Weighted clusters for the mixed-spin (1/2, 1) Heisenberg model on a bond-depleted pyrochlore lattice, J = (1, 1, 1, 1)

Spins 1/2 (A sites) and 1 (B sites) sit on an infinite pyrochlore lattice with 1/3 of its bonds removed. Its 3D cell has four sites (A1, A2, B1, B2), and B2(0,−1,0) is B2 shifted by (0,−1,0) cells. Each cell's eight bonds form four symmetry classes:
class 1, J₁ = 1: A1–B2(0,−1,0), A2–B1(0,1,1) (making dimers)
class 2, J₂ = 1: A1–A2, A1–A2(−1,0,0) (making chains)
class 3, J₃ = 1: A1–B1, A2–B2 (making dimers)
class 4, J₄ = 1: A1–B2, A2–B1(1,0,0) (making dimers)
H = Σ J Sᵢ·Sⱼ counts each bond once, with ħ = 1. Bound the ground-state energy per site, e.

Bounds are rounded outwards (lower ones down, upper ones up). Gaps and percentages come from the printed numbers.

Let c₁, c₂, c₃, c₄ be the means of ⟨S·S⟩ over each class. Then e = 0.5 c₁ + 0.5 c₂ + 0.5 c₃ + 0.5 c₄. Adding angular momenta shows c₁ + c₂ + c₃ + c₄ ≥ −9/4 on a four-arm star (A1, A2, B1, B2, B2(0,−1,0)). Multiplying by 0.5 gives e ≥ −1.1250.

Any state bounds e from above. These repeat a unit along the given cell vectors, perhaps with commuting or disjoint gates on top, so that interval arithmetic can evaluate them on the infinite lattice.
optimized unit | repeated by | e ≤
four unentangled spins | (1,0,0) (0,1,0) (0,0,1) | −0.625 + 10⁻⁶
four spins with 8 commuting gates exp(−iθSᶻSᶻ), one a bond, in local axes | (1,0,0) (0,1,0) (0,0,1) | −0.8390
one 12-site cluster | (2,−1,−1) (1,0,1) (0,1,0) | −0.7935
one 12-site cluster joined by two 3-site and three 2-site gates | (2,−1,−1) (1,0,1) (0,1,0) | −0.8665

For Anderson's cluster bound, spread one cell's total couplings, 2 for c₁, 2 for c₂, 2 for c₃ and 2 for c₄, over the matching terms in a cluster, to make an operator W. Averaged over its symmetry copies, ⟨W⟩ = 4e in the ground state, so e ≥ λ/4 for its lowest eigenvalue λ. The weights can be tuned, and other terms added with weights that cancel over equivalent places, since neither changes that average. These are five of 46 clusters tried with tuned weights, each the best trade-off of bound and simplicity in its size range, except V, picked as a weaker contrast:
I, B1 with its three neighbours and two further sites: B1, A1, A2(−1,0,0), A2(0,−1,−1), A1(0,−1,−1), A1(1,−1,−1)
II, A1 with its five neighbours: A1, A2(−1,0,0), B1, A2, B2, B2(0,−1,0)
III, a class-3 bond with its five neighbours and one further site: A1, B1, A2(−1,0,0), A2, B2, B2(0,−1,0), A2(0,−1,−1), B2(0,−1,−1)
IV, B1 with its three neighbours and six further sites: B1, A1, A2(−1,0,0), A2(0,−1,−1), A1(0,−1,−1), B2(0,−1,−1), A2, B2, B2(0,−1,0), B2(−1,0,0)
V, B1 with its three neighbours and seven further sites: B1, A1, A2(−1,0,0), A2(0,−1,−1), A1(0,−1,−1), B2(0,−1,−1), A1(−1,0,0), B2(−1,0,0), A2, B2, A1(1,−1,−1)

The table has certified lower bounds on e, with the number of free weights in brackets. The gap is from a row's best bound to the best trial state's energy, relative to that energy's magnitude, 0.8665.
cluster | sites | bonds by class | equal weights | tuned weights | added pair terms | added four-site terms | gap | seconds
I | 6 | 1+3+1+1 | −1.3158 | −1.1025 (2) | none free | none free | 27% | <0.1
II | 6 | 1+2+2+2 | −1.0877 | −0.9138 (3) | none free | none free | 5.5% | <0.1
III | 8 | 2+2+3+2 | −1.0480 | −0.9103 (5) | −0.9101 (7) | none free | 5.0% | 0.4
IV | 10 | 2+3+4+3 | −1.0661 | −0.9096 (8) | −0.9083 (14) | not run | 4.8% | 6
V | 11 | 1+5+4+4 | −1.1765 | −1.0458 (10) | −1.0437 (20) | not run | 20% | 12
On IV, tuned weights close 78% of the gap from −1.0661 and added pair terms 0.65%. The 10 sites of IV beat the 11 of V by 0.1354.

Number the sites of III from 1 to 8. Each row's terms share its weight evenly.
for | terms | equal weight | mean in a ground state of that W | tuned weight
c₁ | 1–6 | 1 | −0.819 | 1.8
c₁ | 2–7 | 1 | −0.781 | 0.2
c₂ | 1–3 | 1 | 0.033 | 1.05
c₂ | 1–4 | 1 | 0.137 | 0.95
c₃ | 1–2 | 2/3 | −0.214 | 1.63
c₃ | 4–5 | 2/3 | −1.000 | 0.32
c₃ | 7–8 | 2/3 | −0.645 | 0.05
c₄ | 1–5 | 1 | −0.546 | 1.61
c₄ | 2–3 | 1 | −0.976 | 0.39
Equal weights let c₃ be −1.000 on 4–5 but −0.214 on the equivalent 1–2. Tuning gives these two terms the weights 0.32 and 1.6, and both means become −0.582 in a mixture of the tuned W's lowest states. For total Sᶻ = 0, 1, 2, 3, 4, W's lowest levels are −3.6417, −3.6417, −3.6417, −3.6395, −3.6373, and no other sector goes below the least of them. With these rounded weights, interval Cholesky factorization proves W ≥ −3.6418, so e ≥ −0.9105. The table's −0.9103 comes from a separate certificate, with the weights tuned to seven decimals.

The best lower bound is the table's entry for IV with added pair terms, whose certificate isn't printed. So −0.9083 ≤ e ≤ −0.8665, which is 0.2415 to 0.2833 below the unentangled state's −0.625. Diagonalizing 12 sites with periods (1,0,−1) (1,−2,0) (0,1,1) gives an uncertified −0.8696.
uncertified mean | optimum of cluster IV | best trial state | difference × coefficient in e
c₁ | −0.7319 | −0.6680 | 0.0320
c₂ | 0.0906 | 0.1550 | 0.0322
c₃ | −0.5679 | −0.6111 | −0.0216
c₄ | −0.6071 | −0.6090 | −0.0010
The last column adds up to 0.0416, which differs from cluster IV's gap of 0.0418 owing to rounding.

Retuning cluster IV, without added terms, at other values of J₄ gives these bounds, beside its uncertified means:
J₄ | e ≥ | c₁ | c₂ | c₃ | c₄
0.25 | −0.7871 | −0.72 | −0.25 | −0.71 | 0.41
0.5 | −0.7929 | −0.77 | −0.04 | −0.64 | −0.29
0.75 | −0.8414 | −0.76 | 0.04 | −0.61 | −0.48
1.25 | −0.9917 | −0.68 | 0.12 | −0.54 | −0.70
1.5 | −1.0837 | −0.64 | 0.12 | −0.50 | −0.77
2 | −1.2871 | −0.56 | 0.12 | −0.43 | −0.85
Used as a trial state at another J₄, the original ground state has energy e + (0.5 c₄)(J₄ − 1), which can't be below that row's bound. Since e ≤ −0.8665, J₄ = 2 gives c₄ ≥ (−1.2871 + 0.8665)/0.5 ≥ −0.842 and J₄ = 0.5 gives c₄ ≤ (−0.7929 + 0.8665)/(−0.25) ≤ −0.294.